Five strictly correlated electrons in a row of two model atoms

On a continuous line, the density ρ is a sum of normalized peaks, with weights 1.75 for exp(−|x|) and 3.25 for exp(−3|x − 4|). Pairs at distance d repel with w = exp(−d/5)/d. V is the least mean repulsion of any plan, a joint distribution of the five positions with density ρ.

Bounds on the repulsion are rounded outwards (lower ones down, upper ones up), but the terms of a sum to the nearest. Gaps come from the printed numbers.

Let N(x) be the mean number to the left of x. For falling, convex w, Seidl's plan is optimal (Colombo, De Pascale and Di Marino): draw t uniformly from (0, 1), and put the electrons where N(x) = t, t + 1, t + 2, t + 3 and t + 4. It keeps the count in every interval as steady as whole numbers allow. Here the electrons' territories meet at x = 0.15, 3.41, 3.92 and 4.17.

To bound its energy, cut t into K equal slices. Since w is convex, a pair's mean repulsion in a slice is at least w at its mean distance (Jensen), and at most the chord of w there, drawn across all distances that the positions' ranges allow (w at the least, if they are unbounded). For K = 5, with the chords from unrounded positions:
t | ranges of the positions | mean positions | repulsion ≥ | ≤
0 to 0.2 | −∞ to −1.48, 0.15 to 0.46, 3.41 to 3.59, 3.92 to 3.97, 4.17 to 4.24 | −2.4759, 0.3012, 3.5085, 3.9421, 4.2025 | 0.207 + 0.050 + 0.043 + 0.039 + 0.164 + 0.133 + 0.117 + 2.115 + 1.254 + 3.645 ≥ 7.76 | 8.51
0.2 to 0.4 | −1.48 to −0.78, 0.46 to 0.92, 3.59 to 3.71, 3.97 to 4.01, 4.24 to 4.34 | −1.090, 0.673, 3.651, 3.988, 4.288 | 0.399 + 0.082 + 0.071 + 0.063 + 0.185 + 0.155 + 0.134 + 2.774 + 1.382 + 3.139 ≥ 8.38 | 8.86
0.4 to 0.6 | −0.78 to −0.38, 0.92 to 1.75, 3.71 to 3.79, 4.01 to 4.05, 4.34 to 4.48 | −0.5664, 1.2778, 3.7504, 4.0304, 4.4024 | 0.3750 + 0.0977 + 0.0868 + 0.0745 + 0.2466 + 0.2095 + 0.1713 + 3.3769 + 1.3462 + 2.4954 ≥ 8.47 | 9.00
0.6 to 0.8 | −0.38 to −0.09, 1.75 to 3.04, 3.79 to 3.86, 4.05 to 4.11, 4.48 to 4.71 | −0.2266, 2.4746, 3.8271, 4.0785, 4.5800 | 0.216 + 0.110 + 0.098 + 0.080 + 0.564 + 0.452 + 0.312 + 3.783 + 1.143 + 1.804 ≥ 8.56 | 9.45
0.8 to 1 | −0.09 to 0.15, 3.04 to 3.41, 3.86 to 3.92, 4.11 to 4.17, 4.71 to ∞ | 0.0304, 3.2579, 3.8895, 4.1348, 5.0712 | 0.162 + 0.120 + 0.107 + 0.072 + 1.395 + 0.957 + 0.384 + 3.881 + 0.668 + 0.886 ≥ 8.63 | 10.53

Averaging over the slices, with the last upper bound standing for V in gap/V:
K | V ≥ | V ≤ | gap/V | time
1 | 7.27 | no bound | – | <0.01 s
2 | 7.97 | 14.07 | 72% | 0.01 s
5 | 8.360 | 9.270 | 11% | 0.03 s
20 | 8.452 | 8.525 | 0.86% | 0.1 s
100 | 8.4606 | 8.4662 | 0.066% | 0.4 s
500 | 8.46145 | 8.46205 | 0.0071% | 2 s

The dual certificate is the Kantorovich potential u, whose slope at x is the leftward force from the other electrons when one is at x. With u(−∞) = 0, uncertified and from unrounded positions:
x | ρ | N(x) | the others | u′ | u
−4 | 0.016 | 0.016 | 0.2, 3.4, 3.9, 4.2 | 0.07 | 0.18
−3 | 0.044 | 0.044 | 0.2, 3.5, 3.9, 4.2 | 0.12 | 0.28
−2 | 0.12 | 0.118 | 0.3, 3.5, 3.9, 4.2 | 0.23 | 0.45
−1 | 0.32 | 0.322 | 0.7, 3.7, 4.0, 4.3 | 0.41 | 0.77
0 | 0.88 | 0.875 | 3.2, 3.9, 4.1, 4.9 | 0.22 | 1.11
1 | 0.32 | 1.428 | −0.7, 3.7, 4.0, 4.4 | −0.03 | 1.13
2 | 0.13 | 1.636 | −0.3, 3.8, 4.1, 4.5 | 0.48 | 1.32
3 | 0.29 | 1.787 | −0.1, 3.9, 4.1, 4.7 | 2.40 | 2.48
4 | 4.9 | 3.359 | −0.9, 0.8, 3.7, 4.3 | −0.17 | 10.44
5 | 0.25 | 4.913 | 0.0, 3.3, 3.9, 4.1 | −2.49 | 2.26

Moving the peaks, with their shapes fixed (K = 200):
centres | V ≥ | V ≤
0, 2 | 10.5218 | 10.5237
0, 3 | 9.1484 | 9.1506
0, 6 | 7.9036 | 7.9055
0, 8 | 7.7146 | 7.7166